A pseudospin-9/2 Bose gas with collision energies 7, 3, 0, 3, 3: bounds for all particle numbers

N bosons share the 10 states of a pseudospin f = 9/2, such as the lowest Landau level of a sphere with 9 vortices. With n_F the number of pairs of total spin F = 1, 3, 5, 7, 9,
H = 7 n₁ + 3 n₃ + 3 n₇ + 3 n₉.
Bound the ground-state energy E_N for every N, and the energy per pair e = lim 2E_N/N².

Bounds are rounded outwards (lower ones down, upper ones up). Gaps and percentages come from the printed numbers, and pair fractions are rounded to sum to 1.

The energy per pair is linear in the fractions x_F of pairs with each F, and any condensate bounds it from above. In one Zeeman state the x_F are squared Clebsch–Gordan coefficients, and the energies are about 3 for |9/2⟩, 3 for |7/2⟩, 2.031 for |5/2⟩, 2.462 for |3/2⟩ and 3.145 for |1/2⟩. The lowest has x = (0, 0, 21/65, 56/221, 36/85). Among all superpositions of two Zeeman states, the following have the two lowest interior minima. The state √p |9/2⟩ + √(1 − p) |−5/2⟩ has 3 p² + (132/65) (1 − p)² + (36/13) p(1 − p), which is 24/13 ≤ 1.847 at p = 2/7. The state √p |9/2⟩ + √(1 − p) |−3/2⟩ has 3 p² + (32/13) (1 − p)² + (30/13) p(1 − p), which is 1023/533 ≤ 1.920 at p = 17/41. A search over all 10 amplitudes finds nothing below the best of these, so e ≤ 1.847, with x ≈ (0, 0.1399, 0.3846, 0.1769, 0.2986).

For k = 1, …, 9, the rank-k multipole's square, N + 2 Σ R_k(F) n_F with the 6j symbol R_k(F) = 10{9/2 9/2 F; 9/2 9/2 k}, isn't negative. So G_k = Σ R_k(F) x_F ≥ −1/(N − 1), which tends to 0. Minimizing over the x_F under such conditions bounds e from below. Start from e ≥ 0 at x₅ = 1, and each time impose the violated one that gains most. Bounds come from the unrounded minima.
1. G₅ = (−338 x₁ + 387 x₃ − 339 x₅ + 376 x₇ + 36 x₉)/858 is −0.395 there. Imposing G₅ ≥ 0 gives e ≥ 1.400, at x₃ = 113/242 and x₅ = 129/242. In its place, G₂ (which was −0.29) would give 1.036, G₁ (which was −0.39) would give 0.975 and G₄ (which was −0.020) would give 0.213.
2. G₁ = (−95 x₁ − 75 x₃ − 39 x₅ + 13 x₇ + 81 x₉)/99 is −0.564 there. Imposing G₁ ≥ 0 gives e ≥ 1.643, at x₅ ≈ 0.452, x₇ ≈ 0.393 and x₉ ≈ 0.155. In its place, G₄ (which was −0.20) would give 1.414 and G₆ (which was −0.022) would give 1.403.
3. G₂ = (58 x₁ + 23 x₃ − 19 x₅ − 32 x₇ + 36 x₉)/66 is −0.236 there. Imposing G₂ ≥ 0 gives e ≥ 1.823, at x₃ ≈ 0.137, x₅ ≈ 0.392, x₇ ≈ 0.186 and x₉ ≈ 0.285.
All 9 now hold. As Σ x_F = 1,
7 x₁ + 3 x₃ + 3 x₇ + 3 x₉ = 237/130 + (33/10) G₅ + (99/130) G₁ + (99/130) G₂ + (85/13) x₁,
so for every N, (237/130) N(N − 1) − (627/130) N ≤ 2E_N ≤ (24/13) N(N − 1).

Unrounded, the best condensate has, for k ≤ 8, G₁ ≈ 0.010, G₂ ≈ 0.015, G₃ ≈ 0.23, G₄ ≈ 0.019, G₅ ≈ 0.0012, G₆ ≈ 0.075, G₇ ≈ 0.15, G₈ ≈ 0.16. With its energy rounded up to 1.847, the excess of 0.024 over 1.823 comes from the certificate's terms (multiplier times value in the unrounded state), led by (99/130)·0.0152 for G₂ (48%), (99/130)·0.0101 for G₁ (32%) and (33/10)·0.00117 for G₅ (16%). The other 4% is rounding.

Any q of the bosons have at least the q-particle ground energy, so that energy per pair also bounds e. It can be taken for the plain H, or after subtracting the best multiples of the G_k.
q | levels | e ≥, plain | e ≥, with G_k | gap | time
2 | 5 | 0.000 | 1.823 | 3.1% | <1 ms
3 | 15 | 0.666 | 1.823 | 3.1% | 80 ms
4 | 43 | 1.157 | 1.823 | 3.1% | 0.1 s
6 | 227 | 1.380 | 1.823 | 3.1% | 0.6 s
8 | 910 | 1.525 | 1.823 | 3.1% | 4 s
Gaps are shares of 144/55 − 1.847, the gain over the mean pair energy. So 1.823 ≤ e ≤ 1.847. With the energy capped at that upper bound, the linear program proves that the optimal condensate has x₁ ≤ 0.004 and a spin per boson, √(24.75 G₁), of at most 0.89.

At finite N, the bounds on E_N are:
N | ≥ (same certificate) | ≥ (linear program at this N) | ≤ (diagonalization) | ≤ (condensate)
5 | 6.1 | 6.1 | 13.0 | 18.5
6 | 12.8 | 12.8 | 20.8 | 27.7
8 | 31.7 | 31.7 | 42.8 | 51.7
9 | 43.9 | 43.9 | 56.1 | 66.5
12 | 91.3 | 91.3 | 108.2 | 121.9